# Onsager's bound, improved by the squares of the random-phase approximation: the π electrons of the anion C[N-]C=O

The anion C₂H₄NO⁻ (SMILES C[N-]C=O, with its heavy atoms numbered from the left). Bond lengths in Å: N–C3 1.30; C3–O 1.25. We keep 4 electrons in 3 localized RHF/6-31G* orbitals, and freeze the other 28. Filled in the mean field: 1 = π(C3–O), 2 = π(N–C3). Empty: 3 = π*(N–C3–O). The exchange integrals (pq|pq) listed below are rounded up, to keep the repulsion positive.

H = Σ h_pq E_pq + ½ Σ (pq|rs) (E_pq E_rs − δ_qr E_ps), where E_pq = a†_p↑ a_q↑ + a†_p↓ a_q↓. It is defined by these rounded integrals, in units of 5 millihartree, with h_pq = h_qp and (pq|rs) = (qp|rs) = (rs|pq). Any others are zero.
h11 = −283, h22 = −252, h33 = −197, h12 = −16, h13 = −5, h23 = 8
(11|11) = 130, (11|22) = 54, (11|33) = 85, (22|22) = 108, (22|33) = 88, (33|33) = 102
(12|12) = 3, (13|13) = 19, (23|23) = 22
(11|13) = 24, (11|23) = −14, (22|12) = −2, (22|13) = −13, (22|23) = 16, (33|12) = 4, (33|13) = −7, (33|23) = −7
(12|13) = −4, (12|23) = −6

Proved bounds are rounded outwards, the gaps between them come from the printed numbers, and a number after “at most” is rounded up. Means, estimates and other approximate numbers below are rounded one at a time, so a list of them can miss its exact total in the last digit, and one that shows as zero may just be small. The bounds and gains that are used to compare choices come from unrounded coefficients, so a proof with rounded ones can differ from them. Choices that are combined are tuned again together, so their gains do not simply add.

The aim is to bound the lowest energy E of 4 electrons from below, by writing H as nonnegative operators plus a one-electron operator. Write E12 for E_pq with p = 1 and q = 2, n1 = E11, T12 = E12 + E21 and |A|² = A†A.

## The repulsion as a sum of squares

Measure the densities from their mean-field values: δn1 = n1 − 2, δn2 = n2 − 2 and δn3 = n3. Let X_pq be δn_p for p = q and T_pq for p < q, and W = ½ Σ (pq|rs) X_pq X_rs, summed over p ≤ q and r ≤ s. Then H − W = Σ h_pq E_pq + J − S. Here J is the mean field's Hartree potential less its Hartree energy, and S = ½ Σ (pr|rq) E_pq is the self-interaction:
J = −692 + 368 n1 + 324 n2 + 346 n3 − 4 T12 + 22 T13 + 4 T23
S = 76 n1 + 66.5 n2 + 71.5 n3 − T12 + 5.5 T13 + 2.5 T23

Completing the square in each X in turn (a Cholesky factorization) writes W as a sum of squares of Hermitian operators, whose weights are all positive: δn1 65, δn2 43, δn3 7.0, T12 0.50, T13 0.69, T23 2.1. Dropping W, as Onsager did, leaves
H ≥ −692 + 9 n1 + 5.5 n2 + 77.5 n3 − 19 T12 + 11.5 T13 + 9.5 T23
A one-electron operator is least when the lowest eigenvectors of its matrix are filled with two electrons each. Its eigenvalues, rounded down, are −14.22, 26.25 and 79.95, so E ≥ −692 − 2·14.22 + 2·26.25 = −667.94. Here and below, weights and slacks are shown rounded, but the weights' signs and the bounds on the eigenvalues were checked in exact arithmetic.

## A trial state

H is small enough to diagonalize numerically, so we use the ground state and its energy to choose a short trial state, allowing up to seven configurations and 26 determinants in all. For an upper bound, mix these configurations, where |2↑↓⟩ means a†_1↑ a†_1↓ a†_2↑ a†_3↓ acting on the vacuum, and so on:
φ1 = |220⟩
φ2 = |202⟩
φ3 = |022⟩
φ4 = |2↑↓⟩ − |2↓↑⟩
The determinant |220⟩ has the energy −2·283 − 2·252 + 130 + 108 + 4·54 − 2·3 = −622. By the Slater–Condon rules, the lower triangle of ⟨φi|H + 622|φj⟩ is
φ1: 0
φ2: 22, 196
φ3: 19, 3, 242
φ4: 0, −46, 8, 206
Take ψ = 50 φ1 − 6 φ2 − 4 φ3 − φ4. Then ⟨ψ|H + 622|ψ⟩ = −10010 and ⟨ψ|ψ⟩ = 2554, so E ≤ −622 − 10010/2554 ≤ −625.91.

## Where the slack is

Dropping W treats every X as if it could stay at zero. But in |220⟩ a transition density T_ia, from an orbital i to an emptier orbital a, has ⟨T_ia²⟩ = n_i − n_a, so the loss should be near ½ Σ (n_i − n_a)(ia|ia) = 19 + 22 = 41. The bounds are in fact about 42.03 apart, of which ⟨W⟩ in ψ is 34.79, and 7.23 is the one-electron operator's mean in ψ above its minimum. Rounding accounts for the remaining 0.01.

## Squares that nearly vanish on the ground state

The de-excitation E_ia gives zero on the mean-field state, so a square built around it wastes little. With a little T_ia added, w E_ia + c T_ia = (w + c) E_ia + c E_ai has the form of an annihilation operator of the random-phase approximation. For any C = Σ c_pq X_pq and w > 0,
|w E_ia + C|²/w = w E_ai E_ia + ½ (T_ia C + C T_ia) + C²/w + ½ [E_ai − E_ia, C].
The two middle terms come out of W. The commutator is a one-electron operator, by [E_pq, E_rs] = δ_qr E_ps − δ_ps E_rq. The first term has to be paid for by the gap between the two orbitals' levels, which are the coefficients of n_i and n_a in the bound on H above. The operator E_ai E_ia is at most 2, and vanishes if a is empty or i is full, so for any split w = u + v with u, v ≥ 0,
2u (2 − n_i) + 2v n_a − w E_ai E_ia ≥ 0.
Subtracting this from H raises level i by 2u and lowers level a by 2v. For an estimate take C = c T_ia alone. It uses up the term ½ K T_ia² of W, where K = (ia|ia), when c + c²/w = K/2, and its commutator c (n_a − n_i) then gains c for each electron that i has more than a. The levels meet when 2w + 2c reaches their gap Δ, which gives c = KΔ/(2K + 2Δ).

| excitation i → a | K | Δ | c | w | estimated gain |
| --- | --- | --- | --- | --- | --- |
| 1 → 3 | 19 | 68.5 | 7.44 | 26.8 | 14.9 |
| 2 → 3 | 22 | 72 | 8.43 | 27.6 | 16.9 |

Excitations that share an orbital have to share its distance from the Fermi level, so begin with the best set that share none, leaving out any that gains under a tenth as much as the largest. That is 2 → 3 alone, for an estimated gain of 16.9. Once T_ia² is used up, W can stay positive only if its other terms with T_ia go too. So each further X_pq enters C with about (ia|pq)/(1 + 2c/w), less whatever any other squares already take of that coupling. Since all the levels have to fit around one Fermi level, we take w and its split into u and v from a numerical optimization of every coefficient, and then tune them to suit this rule for C.

For 2 → 3 take u = 22 and v = 0:
88 − 44 n2 − 22 E32E23 ≥ 0
|22 E23 + C23|²/22 ≥ 0, with C23 = 8.04 T23 − 8.1 δn1 + 9.2 δn2 − 4 δn3 − 3.5 T12
½ [E32 − E23, C23] = −8.04 n2 + 8.04 n3 − 1.75 T13 + 6.6 T23

Subtract all these nonnegative operators from H. An exact Cholesky factorization confirms that what remains of W is still a sum of squares. Its terms in the T_ia² are roughly
9.5 T13² + 0.022 T23²
Dropping it leaves
H ≥ −780 + 9 n1 + 57.54 n2 + 69.46 n3 − 19 T12 + 13.25 T13 + 2.9 T23
Its eigenvalues, rounded down, are −0.17, 63.8 and 72.35, so E ≥ −780 − 2·0.17 + 2·63.8 = −652.74.

The lower bound is at most 26.83 below the upper bound. Evaluating each nonnegative part in ψ shows where that slack lies.

| part | slack |
| --- | --- |
| the bound on E32E23 | 0.62 |
| the square for 2 → 3 | 2.45 |
| what remains of W | 17.02 |
| the one-electron part | 6.72 |
| rounding of the total and of the rows above | 0.02 |

## What to add next

- A square for another excitation takes its exchange integral out of W, but competes for the same gaps.
- The bound on E_ai E_ia is loose when both electrons have moved from i to a. Squares of pair operators can put that slack to use. A plain square leaves a loss of K − 2c = K²/(K + Δ), which is roughly twice the pair's true correlation energy, so they should win back about half of that.
- Any sum q of the δn is an integer, so q(q + 1) ≥ 0 and q(q − 1) ≥ 0. Subtracting a multiple of the first spends some of W to lower those orbitals' levels, and of the second to raise them, which can leave more room for u and v.
- A leftover term in T_ia lets the one-electron part mix i and a without paying any repulsion. Centring the squares on another density adds that density's potential, which can cancel the term.

With every coefficient optimized numerically, the inequalities used so far would give about −652.32. The table has a selection of candidates. The last column is how much each candidate would add to that, optimized in the same way (computed, not proved).

| candidate | evidence | gain |
| --- | --- | --- |
| a square for 1 → 3 | what remains of W's T13² term is 15.7 in ψ, and level 3 is now 60.5 above level 1 | 15.45 |
| pair squares for 2 → 3 | ½ K²/(K + Δ) ≈ 2.57 | 1.00 |
| a downward shift of levels 2 and 3 | now at 57.5 and 69.5 | 0.00 |
| an upward shift of levels 2 and 3 | now at 57.5 and 69.5 | 0.43 |
| new centres | T13 has the coefficient 13.3, and level 3 is now 60.5 above level 1 | 3.50 |

Go through the best candidates in order of gain, keeping each that still adds enough to those already kept, up to three now and two more in a second and last round. What counts as enough is set afresh in each round, from its best gain and the distance to the upper bound. Take a square for 1 → 3 and new centres, for a bound of about −634.63.

After that the others would add: pair squares for 2 → 3, 2.03; a downward shift of levels 2 and 3, 0.00; an upward shift of levels 2 and 3, 0.71.

Take pair squares for 2 → 3 as well, for a bound of about −632.60.

## The improved proof

Start again from Onsager's form of H, with new weights and with operators D in place of the C. The weights are found as before, and the D follow the same rule as the C. With that rule and the rounding, the proof can fall short of the optimized bound.

With the pair operator P_p = a_p↓ a_p↑, the bound on E_ai E_ia still holds after subtracting 2u |P_i†|² + 2v |P_a|². Put in their place 2u |P_i† + t P_a†|² + 2v |P_a + t P_i|², which nearly vanish if −t is near the amplitude for moving the pair from i to a. Since 2 (P_a†P_i + P_i†P_a) = T_ia² − 2 E_ai E_ia + n_a − n_i, 2|P_i|² ≤ n_i and 2|P_a†|² ≤ 2 − n_a, that gives
2u (2 − n_i) + 2v n_a + ½ s (T_ia² + n_a − n_i) + u t² (2 − n_a) + v t² n_i − w E_ai E_ia ≥ 0,
where s = 2 (u + v) t and w = u + v + s. We round u t² and v t² up.

For 2 → 3 take u = 16, v = 0 and s = 6.3, so that t ≈ 0.20:
65.26 − 35.15 n2 + 2.52 n3 + 3.15 T23² − 22.3 E32E23 ≥ 0
|22.3 E23 + D23|²/22.3 ≥ 0, with D23 = 6.15 T23 − 9 δn1 + 10.3 δn2 − 4.5 δn3 − 3.9 T12
½ [E32 − E23, D23] = −6.15 n2 + 6.15 n3 − 1.95 T13 + 7.4 T23

For 1 → 3 take u = 17.5 and v = 0:
70 − 35 n1 − 17.5 E31E13 ≥ 0
|17.5 E13 + D13|²/17.5 ≥ 0, with D13 = 6.82 T13 + 13.5 δn1 − 7.3 δn2 − 3.9 δn3 − 2.2 T12
½ [E31 − E13, D13] = −6.82 n1 + 6.82 n3 + 8.7 T13 − 1.1 T23

To recentre, replace each X by X − x in the D and in what remains of W, and each E_ia in its square by E_ia − x_ia/2. These squares stay nonnegative, and the commutators don't change. The x are tuned numerically along with the weights, and x_ia tends to have the opposite sign to the leftover coefficient of T_ia:
−0.08 for δn1, −0.08 for δn2, 0.16 for δn3, 0.16 for T12, −0.06 for T13, −0.02 for T23
The old squares minus the new ones is linear in the X, and joins the one-electron part. It is Σ (pq|rs) x_pq (X_rs − ½ x_rs) + ½ Σ (w − 2s) x_ia (T_ia − ½ x_ia). That comes to
1.41668 − 2.28 n1 + 1.26 n2 + 3.68 n3 + 1.64 T12 − 4.305 T13 − 2.777 T23

Subtract all these nonnegative operators from H. An exact Cholesky factorization confirms that what remains of W is still a sum of squares. Its terms in the T_ia² are roughly
0.022 T13² + 0.0039 T23²
Dropping it leaves
H ≥ −825.84332 + 48.54 n1 + 48.06 n2 + 65.69 n3 − 17.36 T12 + 0.445 T13 + 0.423 T23
Its eigenvalues, rounded down, are 30.92, 65.65 and 65.7, so E ≥ −825.84332 + 2·30.92 + 2·65.65 = −632.70332.

The lower bound is at most 6.80 below the upper bound. Evaluating each nonnegative part in ψ shows where that slack lies.

| part | slack |
| --- | --- |
| the bound on E32E23 | 0.20 |
| the square for 2 → 3 | 1.31 |
| the bound on E31E13 | 0.22 |
| the square for 1 → 3 | 3.42 |
| what remains of W | 0.87 |
| the one-electron part | 0.76 |
| rounding of the total and of the rows above | 0.02 |

## Result

So, rounding outwards, −632.71 ≤ E ≤ −625.91 is proved for this Hamiltonian. The window is 6.80 wide (about 34 millihartree), against the 3.91 by which the upper bound lies below the mean-field determinant. Diagonalizing in floating point gives E ≈ −625.98, which isn't part of the proof.

# The same method for the π electrons of the anion C[N-]C=O with its N–C3 bond stretched to 1.70 Å

The anion C₂H₄NO⁻ (SMILES C[N-]C=O, with its heavy atoms numbered from the left), with its N–C3 bond stretched from 1.30 to 1.70 Å. Bond lengths in Å: C3–O 1.25. We keep 4 electrons in 3 localized RHF/6-31G* orbitals, and freeze the other 28. Filled in the mean field: 1 = π(C3–O), 2 = p(N). Empty: 3 = π*(C3–O).

H = Σ h_pq E_pq + ½ Σ (pq|rs) (E_pq E_rs − δ_qr E_ps), where E_pq = a†_p↑ a_q↑ + a†_p↓ a_q↓. It is defined by these rounded integrals, in units of 5 millihartree, with h_pq = h_qp and (pq|rs) = (qp|rs) = (rs|pq). Any others are zero.
h11 = −272, h22 = −222, h33 = −194, h12 = −7, h13 = 7, h23 = −3
(11|11) = 124, (11|22) = 46, (11|33) = 94, (22|22) = 110, (22|33) = 66, (33|33) = 102
(12|12) = 2, (13|13) = 24, (23|23) = 13
(11|12) = −2, (11|13) = −23, (11|23) = 14, (22|12) = −1, (22|13) = 9, (22|23) = −19, (33|12) = 3, (33|13) = 5, (33|23) = 11
(12|13) = 5, (12|23) = 2

The aim is to bound the lowest energy E of 4 electrons from below, by writing H as nonnegative operators plus a one-electron operator.

## The repulsion as a sum of squares

Measure the densities from their mean-field values: δn1 = n1 − 2, δn2 = n2 − 2 and δn3 = n3. Then H − W = Σ h_pq E_pq + J − S.
J = −652 + 340 n1 + 312 n2 + 320 n3 − 6 T12 − 28 T13 − 10 T23
S = 75 n1 + 62.5 n2 + 69.5 n3 − 1.5 T12 − 8 T13 − 1.5 T23

Completing the square in each X in turn (a Cholesky factorization) writes W as a sum of squares of Hermitian operators, whose weights are all positive: δn1 62, δn2 46, δn3 10, T12 0.46, T13 1.0, T23 0.76. Dropping W, as Onsager did, leaves
H ≥ −652 − 7 n1 + 27.5 n2 + 56.5 n3 − 11.5 T12 − 13 T13 − 11.5 T23
Its eigenvalues, rounded down, are −14.07, 29.4 and 61.65, so E ≥ −652 − 2·14.07 + 2·29.4 = −621.34.

## A trial state

H is small enough to diagonalize numerically, so we use the ground state and its energy to choose a short trial state, allowing up to seven configurations and 26 determinants in all. For an upper bound, mix these configurations, where |↑2↓⟩ means a†_1↑ a†_2↑ a†_2↓ a†_3↓ acting on the vacuum, and so on:
φ1 = |220⟩
φ2 = |022⟩
φ3 = |202⟩
φ4 = |↑2↓⟩ − |↓2↑⟩
The determinant |220⟩ has the energy −2·272 − 2·222 + 124 + 110 + 4·46 − 2·2 = −574. By the Slater–Condon rules, the lower triangle of ⟨φi|H + 574|φj⟩ is
φ1: 0
φ2: 24, 192
φ3: 13, 2, 196
φ4: 0, 56, −4, 202
Take ψ = 50 φ1 − 7 φ2 − 3 φ3 + 2 φ4. Then ⟨ψ|H + 574|ψ⟩ = −10156 and ⟨ψ|ψ⟩ = 2566, so E ≤ −574 − 10156/2566 ≤ −577.95.

## Where the slack is

Dropping W treats every X as if it could stay at zero. But in |220⟩ a transition density T_ia, from an orbital i to an emptier orbital a, has ⟨T_ia²⟩ = n_i − n_a, so the loss should be near ½ Σ (n_i − n_a)(ia|ia) = 24 + 13 = 37. The bounds are in fact about 43.39 apart, of which ⟨W⟩ in ψ is 31.96, and 11.42 is the one-electron operator's mean in ψ above its minimum. Rounding accounts for the remaining 0.01.

## Squares that nearly vanish on the ground state

| excitation i → a | K | Δ | c | w | estimated gain |
| --- | --- | --- | --- | --- | --- |
| 1 → 3 | 24 | 63.5 | 8.71 | 23.0 | 17.4 |
| 2 → 3 | 13 | 29 | 4.5 | 10.0 | 9.0 |

Excitations that share an orbital have to share its distance from the Fermi level, so begin with the best set that share none, leaving out any that gains under a tenth as much as the largest. That is 1 → 3 alone, for an estimated gain of 17.4. Once T_ia² is used up, W can stay positive only if its other terms with T_ia go too. So each further X_pq enters C with about (ia|pq)/(1 + 2c/w), less whatever any other squares already take of that coupling.

For 1 → 3 take u = 22 and v = 0:
88 − 44 n1 − 22 E31E13 ≥ 0
|22 E13 + C13|²/22 ≥ 0, with C13 = 8.62 T13 − 12.9 δn1 + 5 δn2 + 2.8 δn3 + 2.8 T12
½ [E31 − E13, C13] = −8.62 n1 + 8.62 n3 − 7.85 T13 + 1.4 T23

Subtract all these nonnegative operators from H. An exact Cholesky factorization confirms that what remains of W is still a sum of squares. Its terms in the T_ia² are roughly
0.0025 T13² + 6.5 T23²
Dropping it leaves
H ≥ −740 + 45.62 n1 + 27.5 n2 + 47.88 n3 − 11.5 T12 − 5.15 T13 − 12.9 T23
Its eigenvalues, rounded down, are 15.91, 50.92 and 54.16, so E ≥ −740 + 2·15.91 + 2·50.92 = −606.34.

The lower bound is at most 28.39 below the upper bound.

| part | slack |
| --- | --- |
| the bound on E31E13 | 0.84 |
| the square for 1 → 3 | 3.09 |
| what remains of W | 12.33 |
| the one-electron part | 12.13 |

## What to add next

With every coefficient optimized numerically, the inequalities used so far would give about −606.00. The table has a selection of candidates. The last column is how much each candidate would add to that, optimized in the same way (computed, not proved).

| candidate | evidence | gain |
| --- | --- | --- |
| a square for 2 → 3 | what remains of W's T23² term is 11.2 in ψ, and level 3 is now 20.4 above level 2 | 9.68 |
| pair squares for 1 → 3 | ½ K²/(K + Δ) ≈ 3.29 | 0.82 |
| a downward shift of levels 1 and 3 | now at 45.6 and 47.9 | 0.00 |
| an upward shift of levels 1 and 3 | now at 45.6 and 47.9 | 1.69 |
| new centres | T23 has the coefficient −12.9, and level 3 is now 20.4 above level 2 | 8.53 |

Take a square for 2 → 3 and new centres, for a bound of about −587.62.

After that the others would add: pair squares for 1 → 3, 2.23; a downward shift of levels 1 and 3, 0.00; an upward shift of levels 1 and 3, 1.28.

Take pair squares for 1 → 3 and an upward shift of levels 1 and 3 as well, for a bound of about −584.09.

## The improved proof

Start again from Onsager's form of H, with new weights and with operators D in place of the C.

For 1 → 3 take u = 15.9, v = 0 and s = 7.3, so that t ≈ 0.23:
65.28 − 35.45 n1 + 2.81 n3 + 3.65 T13² − 23.2 E31E13 ≥ 0
|23.2 E13 + D13|²/23.2 ≥ 0, with D13 = 6.51 T13 − 14.73 δn1 + 5.76 δn2 + 3.2 δn3 + 3.2 T12
½ [E31 − E13, D13] = −6.51 n1 + 6.51 n3 − 8.965 T13 + 1.6 T23

For 2 → 3 take u = 11 and v = 0:
44 − 22 n2 − 11 E32E23 ≥ 0
|11 E23 + D23|²/11 ≥ 0, with D23 = 4.58 T23 + 7.63 δn1 − 10.36 δn2 + 6 δn3 + 1.09 T12
½ [E32 − E23, D23] = −4.58 n2 + 4.58 n3 + 0.545 T13 − 8.18 T23

To shift the levels take
13(δn1 + δn3)(δn1 + δn3 − 1) ≥ 0

To recentre, replace each X by X − x in the D and in what remains of W, and each E_ia in its square by E_ia − x_ia/2. The x are tuned numerically along with the weights, and x_ia tends to have the opposite sign to the leftover coefficient of T_ia:
−0.08 for δn1, −0.1 for δn2, 0.2 for δn3, 0.2 for T12, 0.04 for T13, 0.06 for T23
The old squares minus the new ones is linear in the X, and joins the one-electron part. It is Σ (pq|rs) x_pq (X_rs − ½ x_rs) + ½ Σ (w − 2s) x_ia (T_ia − ½ x_ia), less 2λ q(x)(q − ½ q(x)) for each shift λ q(q ± 1), where q(x) is q at X = x. That comes to
2.62806 + 0.68 n1 − 2.46 n2 + 4.62 n3 + 1.58 T12 + 4.072 T13 + 4.49 T23

Subtract all these nonnegative operators from H. An exact Cholesky factorization confirms that what remains of W is still a sum of squares. Its terms in the T_ia² are roughly
0.013 T13² + 0.013 T23²
Dropping it leaves
H ≥ −784.65194 + 48.64 n1 + 51.62 n2 + 60.22 n3 − 9.92 T12 − 0.508 T13 − 0.43 T23
Its eigenvalues, rounded down, are 40.07, 60.16 and 60.24, so E ≥ −784.65194 + 2·40.07 + 2·60.16 = −584.19194.

The lower bound is at most 6.25 below the upper bound.

| part | slack |
| --- | --- |
| the bound on E31E13 | 0.26 |
| the square for 1 → 3 | 1.50 |
| the bound on E32E23 | 0.08 |
| the square for 2 → 3 | 3.21 |
| 13(δn1 + δn3)(δn1 + δn3 − 1) | 0.09 |
| what remains of W | 0.57 |
| the one-electron part | 0.53 |
| rounding of the total and of the rows above | 0.01 |

## Result

So, rounding outwards, −584.20 ≤ E ≤ −577.95 is proved for this Hamiltonian. The window is 6.25 wide (about 31 millihartree), against the 3.95 by which the upper bound lies below the mean-field determinant. Diagonalizing in floating point gives E ≈ −577.98, which isn't part of the proof.

# The same method for the π electrons of the anion C[N-]C=O with its N–C3 bond stretched to 2.75 Å

The anion C₂H₄NO⁻ (SMILES C[N-]C=O, with its heavy atoms numbered from the left), with its N–C3 bond stretched from 1.30 to 2.75 Å. Bond lengths in Å: C3–O 1.25. We keep 4 electrons in 3 localized RHF/6-31G* orbitals, and freeze the other 28. Filled in the mean field: 1 = π(C3–O), 2 = p(N). Empty: 3 = π*(C3–O). The exchange integrals (pq|pq) listed below are rounded up, to keep the repulsion positive.

H = Σ h_pq E_pq + ½ Σ (pq|rs) (E_pq E_rs − δ_qr E_ps), where E_pq = a†_p↑ a_q↑ + a†_p↓ a_q↓. It is defined by these rounded integrals, in units of 5 millihartree, with h_pq = h_qp and (pq|rs) = (qp|rs) = (rs|pq). Any others are zero.
h11 = −233, h22 = −228, h33 = −149, h13 = 15, h23 = 1
(11|11) = 120, (11|22) = 30, (11|33) = 100, (22|22) = 130, (22|33) = 35, (33|33) = 111
(12|12) = 1, (13|13) = 28, (23|23) = 1
(11|12) = −1, (11|13) = −22, (11|23) = 1, (22|13) = 4, (22|23) = −3, (33|13) = 4, (33|23) = 2
(12|13) = 1

The aim is to bound the lowest energy E of 4 electrons from below, by writing H as nonnegative operators plus a one-electron operator.

## The repulsion as a sum of squares

Measure the densities from their mean-field values: δn1 = n1 − 2, δn2 = n2 − 2 and δn3 = n3. Then H − W = Σ h_pq E_pq + J − S.
J = −620 + 300 n1 + 320 n2 + 270 n3 − 2 T12 − 36 T13 − 4 T23
S = 74.5 n1 + 66 n2 + 70 n3 − 0.5 T12 − 9 T13

Completing the square in each X in turn (a Cholesky factorization) writes W as a sum of squares of Hermitian operators, whose weights are all positive: δn1 60, δn2 61, δn3 13, T12 0.48, T13 2.9, T23 0.37. Dropping W, as Onsager did, leaves
H ≥ −620 − 7.5 n1 + 26 n2 + 51 n3 − 1.5 T12 − 12 T13 − 3 T23
Its eigenvalues, rounded down, are −9.99, 25.86 and 53.62, so E ≥ −620 − 2·9.99 + 2·25.86 = −588.26.

## A trial state

H is small enough to diagonalize numerically, so we use the ground state and its energy to choose a short trial state, allowing up to seven configurations and 26 determinants in all. For an upper bound, mix these configurations, where |↑2↓⟩ means a†_1↑ a†_2↑ a†_2↓ a†_3↓ acting on the vacuum, and so on:
φ1 = |220⟩
φ2 = |022⟩
φ3 = |↑2↓⟩ − |↓2↑⟩
The determinant |220⟩ has the energy −2·233 − 2·228 + 120 + 130 + 4·30 − 2·1 = −554. By the Slater–Condon rules, the lower triangle of ⟨φi|H + 554|φj⟩ is
φ1: 0
φ2: 28, 179
φ3: 2, 54, 204
Take ψ = 50 φ1 − 8 φ2 + 2 φ3. Then ⟨ψ|H + 554|ψ⟩ = −11456 and ⟨ψ|ψ⟩ = 2572, so E ≤ −554 − 11456/2572 ≤ −558.45.

## Where the slack is

Dropping W treats every X as if it could stay at zero. But in |220⟩ a transition density T_ia, from an orbital i to an emptier orbital a, has ⟨T_ia²⟩ = n_i − n_a, so the loss should be near ½ Σ (n_i − n_a)(ia|ia) = 28 + 1 = 29. The bounds are in fact about 29.81 apart, of which ⟨W⟩ in ψ is 23.02, and 6.79 is the one-electron operator's mean in ψ above its minimum.

## Squares that nearly vanish on the ground state

| excitation i → a | K | Δ | c | w | estimated gain |
| --- | --- | --- | --- | --- | --- |
| 1 → 3 | 28 | 58.5 | 9.47 | 19.8 | 18.9 |
| 2 → 3 | 1 | 25 | 0.5 | 12.0 | 1.0 |

Excitations that share an orbital have to share its distance from the Fermi level, so begin with the best set that share none, leaving out any that gains under a tenth as much as the largest. That is 1 → 3 alone, for an estimated gain of 18.9. Once T_ia² is used up, W can stay positive only if its other terms with T_ia go too. So each further X_pq enters C with about (ia|pq)/(1 + 2c/w), less whatever any other squares already take of that coupling.

For 1 → 3 take u = 14 and v = 0:
56 − 28 n1 − 14 E31E13 ≥ 0
|14 E13 + C13|²/14 ≥ 0, with C13 = 8.64 T13 − 9.8 δn1 + 1.8 δn2 + 1.8 δn3 + 0.4 T12
½ [E31 − E13, C13] = −8.64 n1 + 8.64 n3 − 5.8 T13 + 0.2 T23

Subtract all these nonnegative operators from H. An exact Cholesky factorization confirms that what remains of W is still a sum of squares. Its terms in the T_ia² are roughly
0.028 T13² + 0.50 T23²
Dropping it leaves
H ≥ −676 + 29.14 n1 + 26 n2 + 42.36 n3 − 1.5 T12 − 6.2 T13 − 3.2 T23
Its eigenvalues, rounded down, are 23.58, 28.78 and 45.12, so E ≥ −676 + 2·23.58 + 2·28.78 = −571.28.

The lower bound is at most 12.83 below the upper bound.

| part | slack |
| --- | --- |
| the bound on E31E13 | 0.70 |
| the square for 1 → 3 | 5.03 |
| what remains of W | 1.65 |
| the one-electron part | 5.45 |

## What to add next

With every coefficient optimized numerically, the inequalities used so far would give about −570.70. The table has a selection of candidates. The last column is how much each candidate would add to that, optimized in the same way (computed, not proved).

| candidate | evidence | gain |
| --- | --- | --- |
| a square for 2 → 3 | what remains of W's T23² term is 1.0 in ψ, and level 3 is now 16.4 above level 2 | 1.62 |
| pair squares for 1 → 3 | ½ K²/(K + Δ) ≈ 4.53 | 4.84 |
| a downward shift of levels 1 and 3 | now at 29.1 and 42.4 | 0.00 |
| an upward shift of levels 1 and 3 | now at 29.1 and 42.4 | 0.49 |
| new centres | T13 has the coefficient −6.2, and level 3 is now 13.2 above level 1 | 5.94 |

Take new centres, pair squares for 1 → 3 and a square for 2 → 3, for a bound of about −560.43.

After that the others would add: a downward shift of levels 1 and 3, 0.00; an upward shift of levels 1 and 3, 0.10. None of these is much more than a tenth of the distance to the upper bound, so stop there.

## The improved proof

Start again from Onsager's form of H, with new weights and with operators D in place of the C.

For 1 → 3 take u = 19.4, v = 0 and s = 8.9, so that t ≈ 0.23:
79.66 − 43.25 n1 + 3.42 n3 + 4.45 T13² − 28.3 E31E13 ≥ 0
|28.3 E13 + D13|²/28.3 ≥ 0, with D13 = 7.53 T13 − 14.4 δn1 + 2.6 δn2 + 2.6 δn3 + 0.7 T12
½ [E31 − E13, D13] = −7.53 n1 + 7.53 n3 − 8.5 T13 + 0.35 T23

For 2 → 3 take u = 5.6 and v = 0:
22.4 − 11.2 n2 − 5.6 E32E23 ≥ 0
|5.6 E23 + D23|²/5.6 ≥ 0, with D23 = 0.46 T23 + 0.9 δn1 − 2.6 δn2 + 1.7 δn3
½ [E32 − E23, D23] = −0.46 n2 + 0.46 n3 − 2.15 T23

To recentre, replace each X by X − x in the D and in what remains of W, and each E_ia in its square by E_ia − x_ia/2. The x are tuned numerically along with the weights, and x_ia tends to have the opposite sign to the leftover coefficient of T_ia:
−0.1 for δn1, 0.12 for δn3, 0.06 for T12, 0.02 for T13, 0.16 for T23
The old squares minus the new ones is linear in the X, and joins the one-electron part. It is Σ (pq|rs) x_pq (X_rs − ½ x_rs) + ½ Σ (w − 2s) x_ia (T_ia − ½ x_ia). That comes to
−1.25949 − 0.34 n1 + 0.8 n2 + 3.72 n3 + 0.18 T12 + 3.405 T13 + 0.748 T23

Subtract all these nonnegative operators from H. An exact Cholesky factorization confirms that what remains of W is still a sum of squares. Its terms in the T_ia² are roughly
0.016 T13² + 0.0022 T23²
Dropping it leaves
H ≥ −723.31949 + 42.94 n1 + 38.46 n2 + 43.31 n3 − 1.32 T12 − 0.095 T13 − 0.452 T23
Its eigenvalues, rounded down, are 38.05, 43.28 and 43.36, so E ≥ −723.31949 + 2·38.05 + 2·43.28 = −560.65949.

The lower bound is at most 2.21 below the upper bound.

| part | slack |
| --- | --- |
| the bound on E31E13 | 0.20 |
| the square for 1 → 3 | 1.10 |
| the bound on E32E23 | 0.00 |
| the square for 2 → 3 | 0.15 |
| what remains of W | 0.61 |
| the one-electron part | 0.15 |

## Result

So, rounding outwards, −560.66 ≤ E ≤ −558.45 is proved for this Hamiltonian. The window is 2.21 wide (about 11 millihartree), against the 4.45 by which the upper bound lies below the mean-field determinant. Diagonalizing in floating point gives E ≈ −558.49, which isn't part of the proof.